The monomer–dimer gas on a three-dimensional net with coordination 3, 4 and 6

The infinite net has sites A, B, C and D in each cell (r₁,r₂,r₃). The bonds are A–A(1,0,0), A–B, A–B(0,0,−1), B–B(1,0,0), B–D, B–D(0,−1,0), C–C(1,0,0), C–D and their translates, where a bare letter means cell 0. Dimers cover bonds, no two sharing a site, with activity z = 1. Bound the pressure p = lim (ln Z)/N per site.

Bounds are rounded outwards (lower ones down, upper ones up). Gaps and percentages come from the printed numbers.

By Heilmann–Lieb the matching polynomial's roots are real, with squares x ≤ 4(6 − 1) = 20. So p is the mean of g(x) = ½ ln(1 + x), whose derivatives alternate in sign. By Godsil, ⟨xᵏ⟩ counts closed walks of length 2k on the tree of self-avoiding paths.

From A, the paths of 1, 2, … steps number 4, 16, 60, 196, 652, and the closed walks of 2, 4, … steps 4, 4² + 2×3 + 2×5 = 32, 4³ + 2×4×16 + 2×3² + 2×5² + 60 = 320, then 3552 and 41772.
From B, the paths of 1, 2, … steps number 6, 20, 66, 224, 738, and the closed walks of 2, 4, … steps 6, 6² + 2×3 + 2×5 + 2×2 = 56, 6³ + 2×6×20 + 2×3² + 2×5² + 2×2² + 66 = 598, then 6838 and 81558.
From C, the paths of 1, 2, … steps number 3, 6, 18, 64, 218, and the closed walks of 2, 4, … steps 3, 3² + 3×2 = 15, 3³ + 2×3×6 + 3×2² + 18 = 93, then 685 and 5889.
From D, the paths of 1, 2, … steps number 3, 12, 40, 126, 432, and the closed walks of 2, 4, … steps 3, 3² + 2×5 + 2 = 21, 3³ + 2×3×12 + 2×5² + 2² + 40 = 193, then 2025 and 22937.
With two rings of 4 bonds per cell, the mean first departs from that on the tree of all non-reversing paths at k = 4: 3279 − 8×2/4 = 3275.

For k = 0, 1, …, the moments mₖ = ⟨xᵏ⟩ begin 1, 4, 31, 301, 3275, 38039, 460201, 5721860. The means of (20 − x)xᵏ begin 16, 49, 319, 2745, 27461, 300579.

A Gauss, Radau or Lobatto rule replaces the spectrum by a few weighted nodes with the same moments up to order K, fixing none, one or both ends of x's range as nodes. The others are the roots of a polynomial that is orthogonal under the weight which vanishes at those ends. The rule integrates a Hermite interpolant of g, whose remainder has one sign, so rules with a node at 0 give lower bounds and the others upper bounds.
K = 1: Lobatto gives (4/5) g(0) + (1/5) g(20), so p ≥ 0.304.
   Gauss gives g(4), so p ≤ 0.805.
K = 2: Radau gives (15/31) g(0) + (16/31) g(31/4), so p ≥ 0.559.
   Radau gives (256/271) g(49/16) + (15/271) g(20) ≈ 0.6621 + 0.0843, so p ≤ 0.747.
K = 3: Lobatto gives 0.4237 g(0) + 0.55795 g(319/49) + 0.01838 g(20) ≈ 0 + 0.562 + 0.028, so p ≥ 0.590.
   Gauss, from the roots of 5x² − 59x + 81, gives 0.72022 g((59 − √1861)/10) + 0.27978 g((59 + √1861)/10) ≈ 0.3422 + 0.3381, so p ≤ 0.681.
K = 4: Radau, from the roots of 243x² − 3769x + 10924, gives 0.3095 g(0) + 0.51908 g(3.8580) + 0.1714 g(11.65) ≈ 0 + 0.4102 + 0.2175, so p ≥ 0.627.
   Radau, from the roots of 2703x² − 28289x + 32744, gives 0.6663 g(1.325) + 0.3275 g(9.140) + 0.006168 g(20) ≈ 0.2811 + 0.3793 + 0.0094, so p ≤ 0.670.
K = 5: Lobatto, from the roots of 16372x² − 234967x + 612517, gives 0.2865 g(0) + 0.5083 g(3.423) + 0.2033 g(10.93) + 0.001910 g(20) ≈ 0 + 0.3779 + 0.2520 + 0.0029, so p ≥ 0.632.
   Gauss, from the roots of 3381x³ − 64053x² + 289022x − 188126, gives 0.5135 g(0.7803) + 0.3658 g(5.739) + 0.1207 g(12.43) ≈ 0.148 + 0.349 + 0.157, so p ≤ 0.654.
K = 6: Radau, from the roots of 94063x³ − 2117976x² + 13251637x − 20336574, gives 0.22985 g(0) + 0.42810 g(2.2836) + 0.25012 g(7.348) + 0.091934 g(12.89) ≈ 0 + 0.254 + 0.265 + 0.121, so p ≥ 0.640.
   Radau, from the roots of 3509557x³ − 62751544x² + 260901323x − 150009766, gives 0.48205 g(0.6828) + 0.37591 g(5.231) + 0.14146 g(11.966) + 0.00058110 g(20) ≈ 0.1254 + 0.3439 + 0.1812 + 0.0009, so p ≤ 0.652.

Gaps are relative to the last row's midpoint, p ≈ 0.645, and some odd K are skipped.
K | p ≥ | p ≤ | gap/p
6 | 0.640 | 0.652 | 1.9%
7 | 0.6421 | 0.6478 | 0.88%
8 | 0.6442 | 0.6472 | 0.47%
10 | 0.64509 | 0.64596 | 0.13%
12 | 0.64535 | 0.64562 | 0.042%
14 | 0.645433 | 0.645514 | 0.013%
These rules and 14 exact moments took 4 s. The Mayer series begins 2 − 31/4 + 301/6 − 3275/8 ≈ −365.0, with growing terms. Over a range of z, K = 8 gives:
z | p ≥ | p ≤
1/4 | 0.293386 | 0.293421
1/2 | 0.44894 | 0.44939
1 | 0.6442 | 0.6472
2 | 0.872 | 0.885
4 | 1.123 | 1.157
10 | 1.478 | 1.558

The covered share of the sites is ρ = ⟨zx/(1 + zx)⟩. Its derivatives in x alternate too, and the rules without the top node are Padé approximants. These are the first few.
ρ ≤ 4z/(1 + 4z) = 0.8000
ρ ≥ 16z/(4 + 31z) ≥ 0.4571
ρ ≤ (20z + 81z²)/(5 + 59z + 81z²) ≤ 0.6966
ρ ≥ (972z + 7543z²)/(243 + 3769z + 10924z²) ≥ 0.5700
ρ ≤ (13524z + 151401z² + 188126z³)/(3381 + 64053z + 289022z² + 188126z³) ≤ 0.6483
K = 14 gives 0.62092 ≤ ρ ≤ 0.62154. The Bethe approximation, which ignores rings, gives p ≈ 0.64520, and that lies 0.036% of p below the lower bound.